Exactly solvable pieces for the spin-3/2 Heisenberg model on a modulated dice lattice, J = (1/4, −1, 1)

Spins 3/2 sit on an infinite dice lattice with a periodic pattern of couplings. Its 2D cell has nine sites (A1, A2, B, C1 to C6), and C2(−1,0) is C2 shifted by (−1,0) cells. Each cell's 18 bonds form three symmetry classes:
class 1, J₁ = 1/4: A1–C2(−1,0), A1–C5, A1–C6, A2–C1(1,−1), A2–C3, A2–C4 (making three-arm stars)
class 2, J₂ = −1: A1–C1, A1–C3(−1,0), A1–C4, A2–C2(0,−1), A2–C5(1,0), A2–C6 (making three-arm stars)
class 3, J₃ = 1: B–C1, B–C2, B–C3, B–C4(0,1), B–C5(0,1), B–C6 (making six-arm stars)
H = Σ J Sᵢ·Sⱼ counts each bond once, with ħ = 1. Bound the ground-state energy per site, e.

Decimal bounds are rounded outwards (lower ones down, upper ones up). Gaps and percentages come from the printed numbers.

Let cₖ be the mean of ⟨S·S⟩ over class k. The classes have 2/3, 2/3 and 2/3 bonds per site, so e = (1/6)c₁ − (2/3)c₂ + (2/3)c₃. An operator inequality on a small piece, averaged over its symmetry copies, constrains c₁, c₂ and c₃ in any state. Minimizing e under such constraints gives a lower bound. A piece's sites are numbered as listed, and a sum of spins shares its letter with its quantum number.

Single bonds allow −15/4 ≤ c₁, c₂, c₃ ≤ 9/4, so e ≥ −37/8, with the optimum c = (−15/4, 9/4, −15/4).

Stars.
(a) On the three-arm star {A1, C5, C6, C2(−1,0)}, K = S₂+S₃+S₄ and T = S₁+K give S₁·K = (1/2)T(T+1) − (1/2)K(K+1) − 15/8, with minimum −33/4 at (K, T) = (9/2, 3) (next −27/4 at (7/2, 2), then −21/4 at (5/2, 1)). Its three bonds of class 1 give 3c₁ ≥ −33/4, which the last optimum's −45/4 violates.
(b) On the six-arm star {B, C1, C2, C3, C6, C4(0,1), C5(0,1)}, K = S₂+…+S₇ and T = S₁+K give S₁·K = (1/2)T(T+1) − (1/2)K(K+1) − 15/8, with minimum −15 at (K, T) = (9, 15/2) (next −27/2 at (8, 13/2), then −12 at (7, 11/2)). Its six bonds of class 3 give 6c₃ ≥ −15, which the last optimum's −45/2 violates.
By c₂ ≤ 9/4, (a) and (b), e = (2/3)(−c₂) + (1/18)(3c₁) + (1/9)(6c₃) ≥ −3/2 − 11/24 − 5/3 = −29/8, now at c = (−11/4, 9/4, −5/2).

Complete multipartite pieces gain nothing, as c = (−11/4, 9/4, −5/2) still satisfies both inequalities kept for these pieces: 2c₁ + 2c₂ ≥ −12, from equal weights on the square {A1, A2, C4, C6} (opposite corners first); and c₁ + c₂ + 2c₃ ≥ −12, from equal weights on the square {A1, B, C1, C6} (opposite corners first).

Trial states give upper bounds.
Point the spins in a plane, with A1 at 0°, A2 at 90°, B at 225°, C1 at 15°, C2 at 75°, C3 at 15°, C4 at 15°, C5 at 75°, C6 at 75° in every cell. Then c₁ = (9/4)cos 75°, c₂ = (9/4)cos 15° and c₃ = (9/4)cos 150°, so e ≤ −2.6508.
Put B down and A1, A2, C1, C2, C3, C4, C5 and C6 up in every cell. Then 0 of 6, 0 of 6 and 6 of 6 bonds are antiparallel, so c = (9/4, 9/4, −9/4) and e ≤ −21/8 = −2.625.
On each antiparallel bond, with i up and j down, now apply exp(−2iθ SˣᵢSʸⱼ), and write s = sin θ, u = cos θ. These gates commute, and a partner of spin S shortens a site's mean spin by u^(2S). Summing 2S over a site's partners gives m = 0 (A1, A2), 18 (B) and 3 (C1, C2, C3, C4, C5, C6). With g = uᵐ⁻¹, a gated bond's ⟨S·S⟩ is multiplied by gᵢgⱼ + s(gᵢ + gⱼ), and any other's by u^(2S) for each partner that its ends don't share:
  c₁ = (9/4)u³
  c₂ = (9/4)u³
  c₃ = −(9/4)u¹⁹ − (9/4)su² − (9/4)su¹⁷
At s = 0.09, c ≈ (2.22272, 2.22272, −2.47254) and e ≤ −2.7597.

Each row keeps the pieces above it, except in the last column. Gaps run from the exact fractions above to the −2.7597 of the gated state, relative to its magnitude.
pieces added | inequalities kept for these pieces (the strongest for each left side) | e ≥ | gap | e ≥ from these and single bonds
single bonds | 6 | −4.6250 | 68% | −4.6250
stars | 11 | −3.6250 | 31% | −3.6250
complete multipartite pieces | 2 | −3.6250 | 31% | −4.6250
Of the inequalities kept in all rows together, nine aren't printed above, as no bound in the table needs them.

So −3.6250 ≤ e ≤ −2.7597. The gated state leaves slack 0.0273 in c₂ ≤ 9/4, 14.9182 in (a) and 0.1648 in (b). Multiplied by 2/3, 1/18 and 1/9, that is 2%, 96% and 2% of the gap of 0.8653. With e ≤ −2.7597, single bonds and the lettered inequalities force c₁ ≥ −2.750; c₂ ≥ 0.952; −2.500 ≤ c₃ ≤ −1.202.